Ground-state bootstrap of a pair of quartic oscillators

On the whole of ℝ², with ħ = 1, H = ½(p_x² + p_y²) + V and
  V = 0.5(x² + y²) + 0.1(x⁴ + y⁴) + 0.25(x² − y²)².
Bound the ground energy E₀ on both sides.

Bounds, including derived ones, are rounded outwards (lower ones down, upper ones up). Widths, growth factors and percentages come from the printed numbers, and keep two significant digits.

Expanded, V = 0.35x⁴ − 0.5x²y² + 0.35y⁴ + 0.5x² + 0.5y². The ground state is invariant under y → −y, x → −x and (x, y) → (y, x). The partial derivatives of V are
  V_x = 1.4x³ − xy² + x
  V_y = −x²y + 1.4y³ + y
Stationarity, ⟨[H, O]⟩ = 0, gives
  O = xp_x: ⟨p_x²⟩ = 1.4⟨x⁴⟩ − ⟨x²y²⟩ + ⟨x²⟩
So E₀ = ⟨ε⟩, with ε = 1.05x⁴ − 1.5x²y² + 1.05y⁴ + x² + y².

Every state has ⟨O†O⟩ ≥ 0, and the ground state also has ⟨O†[H, O]⟩ ≥ 0, as O cannot lower its energy. For O = ∂_x + W, with a polynomial W, these are ⟨P⟩ ≥ 0 and ⟨N⟩ ≥ 0, where
  P = xV_x + W² − W_x, N = ½V_xx − 2WV_x + 0.5|∇W|², and likewise in the other variables.

From below:
  O = ∂_x + 1.1x: P₁ = 1.4x⁴ − x²y² + 2.21x² − 1.1
  O = ∂_y + 1.1y: P₂ = −x²y² + 1.4y⁴ + 2.21y² − 1.1
  ε − 0.5P₁ − 0.5P₂ = 0.35x⁴ − 0.5x²y² + 0.35y⁴ − 0.105x² − 0.105y² + 1.1
This equals 1.04 + vᵀGv, where the positive pivots of G's Gaussian elimination show that it is a sum of squares:
  v = (y², x², 1), G = [0.35, −0.25, −0.0525; −0.25, 0.35, −0.0525; −0.0525, −0.0525, 0.06], pivots ≈ 0.35, 0.17, 0.0049
Hence E₀ ≥ 1.04.

From above:
  O = ∂_x + 1.8x: N₃ = −5.04x⁴ + 3.6x²y² − 1.5x² − 0.5y² + 2.12
  O = ∂_y + 1.8y: N₄ = 3.6x²y² − 5.04y⁴ − 0.5x² − 1.5y² + 2.12
  −ε − 0.4N₃ − 0.4N₄ = 0.966x⁴ − 1.38x²y² + 0.966y⁴ − 0.2x² − 0.2y² − 1.696
This equals −1.79 + vᵀGv:
  v = (y², x², 1), G = [0.966, −0.69, −0.1; −0.69, 0.966, −0.1; −0.1, −0.1, 0.094], pivots ≈ 0.97, 0.47, 0.022
Hence E₀ ≤ 1.79.

From below:
  O = ∂_x + 1.15x + 0.303x³ − 0.222xy²: P₅ = 0.091809x⁶ − 0.134532x⁴y² + 0.049284x²y⁴ + 2.0969x⁴ − 1.5106x²y² + 1.4135x² + 0.222y² − 1.15
  O = ∂_x + 1.13x + 0.31x³ − 0.191xy²: N₆ = −0.868x⁶ + 1.1548x⁴y² − 0.382x²y⁴ − 3.35155x⁴ + 2.537332x²y² + 0.0182405y⁴ + 0.8909x² − 0.71583y² + 1.13845
  O = ∂_y + 1.15y − 0.222x²y + 0.303y³: P₇ = 0.049284x⁴y² − 0.134532x²y⁴ + 0.091809y⁶ − 1.5106x²y² + 2.0969y⁴ + 0.222x² + 1.4135y² − 1.15
  O = ∂_y + 1.13y − 0.191x²y + 0.31y³: N₈ = −0.382x⁴y² + 1.1548x²y⁴ − 0.868y⁶ + 0.0182405x⁴ + 2.537332x²y² − 3.35155y⁴ − 0.71583x² + 0.8909y² + 1.13845
  ε − 0.604P₅ − 0.0645N₆ − 0.604P₇ − 0.0645N₈ = 0.000533364x⁶ + 0.001644192x⁴y² + 0.001644192x²y⁴ + 0.000533364y⁶ − 0.00152913725x⁴ − 0.002511028x²y² − 0.00152913725y⁴ + 0.000865985x² + 0.000865985y² + 1.24233995
This equals 1.241 + Σ vᵀGv:
  v = (y², x², 1), G = [0.00027686275, 0.000194486, −0.0003770075; 0.000194486, 0.00021886275, −0.0003270075; −0.0003770075, −0.0003270075, 0.00133995], pivots ≈ 2.8×10⁻⁴, 8.2×10⁻⁵, 7.8×10⁻⁴
  v = (x³, x), G = [0.000533364, −0.000874; −0.000874, 0.00152], pivots ≈ 5.3×10⁻⁴, 8.8×10⁻⁵
  v = (y³, x²y, y), G = [0.000533364, 0.000822096, −0.000903; 0.000822096, 0.001644192, −0.00145; −0.000903, −0.00145, 0.00162], pivots ≈ 5.3×10⁻⁴, 3.8×10⁻⁴, 8.2×10⁻⁵
Hence E₀ ≥ 1.241.

Give weight 1 to x and y and weight 2 to each momentum. Both conditions, for all O up to a total weight, and stationarity, for products of two such O, form a semidefinite program in the moments. Its least and greatest ⟨H⟩ bound E₀, and its duals are checked exactly. The width between the bounds is relative to the zero-point energy, E₀ − min V ≈ 1.25.

constraints | free moments | lower | upper | width | seconds
⟨V⟩ with position moments only | 3 | 0 | none | — | 0.02
weight 2, without ⟨O†[H, O]⟩ ≥ 0 | 3 | 1.04 | none | — | 0.02
weight 2 (8 operators) | 3 | 1.04 | 1.71 | 0.54 | 0.05
weight 3 (16 operators) | 6 | 1.2455 | 1.265 | 0.016 | 0.07
weight 4 (30 operators) | 10 | 1.247028 | 1.24729 | 2.1×10⁻⁴ | 0.1
weight 5 (50 operators) | 15 | 1.24704229 | 1.24704255 | 2.1×10⁻⁷ | 0.2

Trial states give E₀ ≤ 1.2493 (Hartree product) and E₀ ≤ 1.24704233 (44 oscillator states a variable). The bootstrap's upper bound passes the first at weight 4.

With constraints left out at weight 4, each bound's distance from the opposite end of the best interval, [1.24704229, 1.24704233], grows by the factor in brackets:

restriction | lower | upper
momenta appear in no product | 1.2424 (×320) | 1.71 (×1900)
no product of two momenta | 1.246956 (×6.0) | 1.24732 (×1.1)
no O above weight 2 mixes variables | 1.2447 (×160) | 1.2559 (×36)
⟨O†O⟩ only without momenta | 1.05 (×14000) | 1.284 (×150)
⟨O†[H, O]⟩ ≥ 0 only to weight 3, stationarity kept | 1.2455 (×110) | 1.265 (×72)

The same constraints bound other means. The further columns are uncertified.

mean of | certified at weight 4 | a loose optimum at weight 2, without ⟨O†[H, O]⟩ ≥ 0 | Hartree product state
x² | [0.35565, 0.35616] | 0.4595 | 0.35
x²y² | [0.13581, 0.13623] | 0.21 | 0.13
x⁴ | [0.35191, 0.35228] | 0.2112 | 0.35
p_x² | [0.71263, 0.71296] | 0.54 | 0.71

The loose optimum has ⟨x⁴⟩/⟨x²⟩² = 1.00, as if |x| took a single value, while the true ratio is in [2.774, 2.786]. The variance of x is at least 0.355, so the dipole sum rule makes its polarizability at least 4 × 0.355² ≥ 0.504. A Gaussian with variances 0.34 and 0.34 gives E₀ ≤ 1.2603, above the best upper bound by 1.1% of the zero-point energy.